Which solvable potential comes closest to a sum of two powers?

In the continuum in three dimensions, H = −∇² + V(r) (ħ = 1, mass ½), with V(r) = r^(1/3) − 0.2/r. With n radial nodes, bound the levels (n = 0, ℓ = 0), (n = 0, ℓ = 1), (n = 0, ℓ = 2) and (n = 1, ℓ = 1) by pointwise comparison with solvable potentials. Errors, in brackets, are relative to the kinetic energy.

Bounds are rounded outwards (lower ones down, upper ones up). Errors and the gap come from the printed numbers.

Let U be V plus the centrifugal term. If U − W ≥ c everywhere, min–max puts each level above c plus W's level, and U − W ≤ c puts it below. Each c is proved in interval arithmetic, for rounded parameters. Only some of the forms tried are listed. On each side the last is the best, leaving aside any that barely improves on a simpler one. Errors are measured from the middle of the node count's interval.

For n = 0, ℓ = 0, U = r^(1/3) − 0.2/r, and a validated node count gives 1.5182 < E < 1.5183, with a kinetic energy near 0.275.
- The Coulomb form, W = s(s − 1)/r² − b/r, has the level −b²/(2n + 2s)². With s = 1 and b = 1.02: W = −1.02/r and U − W ≥ 1.6698, tightest at r ≈ 2.0. Adding −(1.02/2)² ≈ −0.2601 gives E ≥ 1.409 (40%).
- The Pöschl–Teller form, W = α²s(s − 1)/sinh²(αr) − α²b(b + 1) sech²(αr), has the level −α²(b − s − 2n)² if b > s + 2n. With α = 0.38, s = 0.84 and b = 2.01: W = −0.01940736/sinh²(0.38r) − 0.87363444 sech²(0.38r) and U − W ≥ 1.6787, tightest at r ≈ 0.81 and 3.2. Adding −(0.38·1.17)² ≈ −0.1977 gives E ≥ 1.481 (14%).
- From below, the search found no gain from moving s away from 1 in the Coulomb form.
- The oscillator form, W = s(s − 1)/r² + b²r², has the level b(4n + 2s + 1). With s = 1 and b = 0.181: W = 0.032761r² and U − W ≤ 1.0816, tightest at r ≈ 2.9. Adding 0.181·3 ≈ 0.5430 gives E ≤ 1.625 (39%).
- The trigonometric Rosen–Morse form, W = s(s − 1)α²/sin²(αr) − bα cot(αr), has the level −b²/(2n + 2s)² + α²(n + s)² inside a wall at π/α. With α = 0.37, s = 1.25 and b = 1.11: W = 0.04278125/sin²(0.37r) − 0.4107 cot(0.37r) and U − W ≤ 1.5322, tightest at r ≈ 0.99 and 3.8. Adding 0.4625² − (1.11/2.5)² ≈ 0.0168 gives E ≤ 1.549 (11%).
- From above, the search found no gain from moving s away from 1 in the oscillator form.
The gap is 25%. This is how far the two best curves lie from U:
r | 0.62 | 1.3 | 2.5 | 4 | 5.8
probability inside r | 2% | 14% | 51% | 85% | 98%
Pöschl–Teller, below | 0.0215 | 0.0231 | 0.0101 | 0.0150 | 0.1260
trigonometric Rosen–Morse, above | 0.0706 | 0.0076 | 0.0126 | 0.0005 | 0.0970

For n = 0, ℓ = 1, U = r^(1/3) − 0.2/r + 2/r², and a validated node count gives 1.85263 < E < 1.85264, with a kinetic energy near 0.295.
- Coulomb, with s = 2 and b = 2.14: W = 2/r² − 2.14/r and U − W ≥ 2.0709, tightest at r ≈ 3.7. Adding −(2.14/4)² ≈ −0.2862 gives E ≥ 1.784 (23%).
- Pöschl–Teller, with α = 0.18, s = 1.73 and b = 4.8: W = 0.04091796/sinh²(0.18r) − 0.902016 sech²(0.18r) and U − W ≥ 2.14907, tightest at r ≈ 2.3 and 5.6. Adding −(0.18·3.07)² ≈ −0.30537 gives E ≥ 1.8437 (3.0%).
- Oscillator, with s = 2 and b = 0.118: W = 2/r² + 0.013924r² and U − W ≤ 1.3251, tightest at r ≈ 4.6. Adding 0.118·5 ≈ 0.5900 gives E ≤ 1.916 (21%).
- Trigonometric Rosen–Morse, with α = 0.21, s = 2.44 and b = 2.33: W = 0.15494976/sin²(0.21r) − 0.4893 cot(0.21r) and U − W ≤ 1.82592, tightest at r ≈ 2.3 and 5.7. Adding 0.5124² − (2.33/4.88)² ≈ 0.03459 gives E ≤ 1.8606 (2.7%).

For n = 0, ℓ = 2, U = r^(1/3) − 0.2/r + 6/r², and a validated node count gives 2.07721 < E < 2.07722, with a kinetic energy near 0.318.
- Coulomb, with s = 3 and b = 3.33: W = 6/r² − 3.33/r and U − W ≥ 2.334, tightest at r ≈ 5.4. Adding −(3.33/6)² ≈ −0.30803 gives E ≥ 2.025 (16%).
- Pöschl–Teller, with α = 0.13, s = 2.65 and b = 7.01: W = 0.07389525/sinh²(0.13r) − 0.94893669 sech²(0.13r) and U − W ≥ 2.394, tightest at r ≈ 3.6 and 7.2. Adding −(0.13·4.36)² ≈ −0.32126 gives E ≥ 2.0727 (1.4%).
- Oscillator, with s = 3 and b = 0.0921: W = 6/r² + 0.00848241r² and U − W ≤ 1.4788, tightest at r ≈ 6.2. Adding 0.0921·7 ≈ 0.6447 gives E ≤ 2.124 (15%).
- Trigonometric Rosen–Morse, with α = 0.15, s = 3.65 and b = 3.66: W = 0.21763125/sin²(0.15r) − 0.549 cot(0.15r) and U − W ≤ 2.03261, tightest at r ≈ 3.7 and 7.2. Adding 0.5475² − (3.66/7.3)² ≈ 0.04838 gives E ≤ 2.0810 (1.2%).

For n = 1, ℓ = 1, U = r^(1/3) − 0.2/r + 2/r², and a validated node count gives 2.1794 < E < 2.1795, with a kinetic energy near 0.333.
- Coulomb, with s = 2 and b = 3.37: W = 2/r² − 3.37/r and U − W ≥ 2.3414, tightest at r ≈ 5.4. Adding −(3.37/6)² ≈ −0.3155 gives E ≥ 2.025 (46%).
- Pöschl–Teller, with α = 0.13, s = 1.66 and b = 7.64: W = 0.01851564/sinh²(0.13r) − 1.11556224 sech²(0.13r) and U − W ≥ 2.4314, tightest at r ≈ 2.3 and 9.0. Adding −(0.13·3.98)² ≈ −0.2677 gives E ≥ 2.163 (4.9%).
- Oscillator, with s = 2 and b = 0.0767: W = 2/r² + 0.00588289r² and U − W ≤ 1.6, tightest at r ≈ 7.6. Adding 0.0767·9 ≈ 0.6903 gives E ≤ 2.291 (33%).
- Trigonometric Rosen–Morse, with α = 0.16, s = 2.65 and b = 3.1: W = 0.111936/sin²(0.16r) − 0.496 cot(0.16r) and U − W ≤ 2.0342, tightest at r ≈ 2.4 and 8.7. Adding 0.584² − (3.1/7.3)² ≈ 0.1607 gives E ≤ 2.195 (4.7%).

By these comparisons, the step from (n = 0, ℓ = 2) up to (n = 1, ℓ = 1) is between 0.082 and 0.123, which proves their order.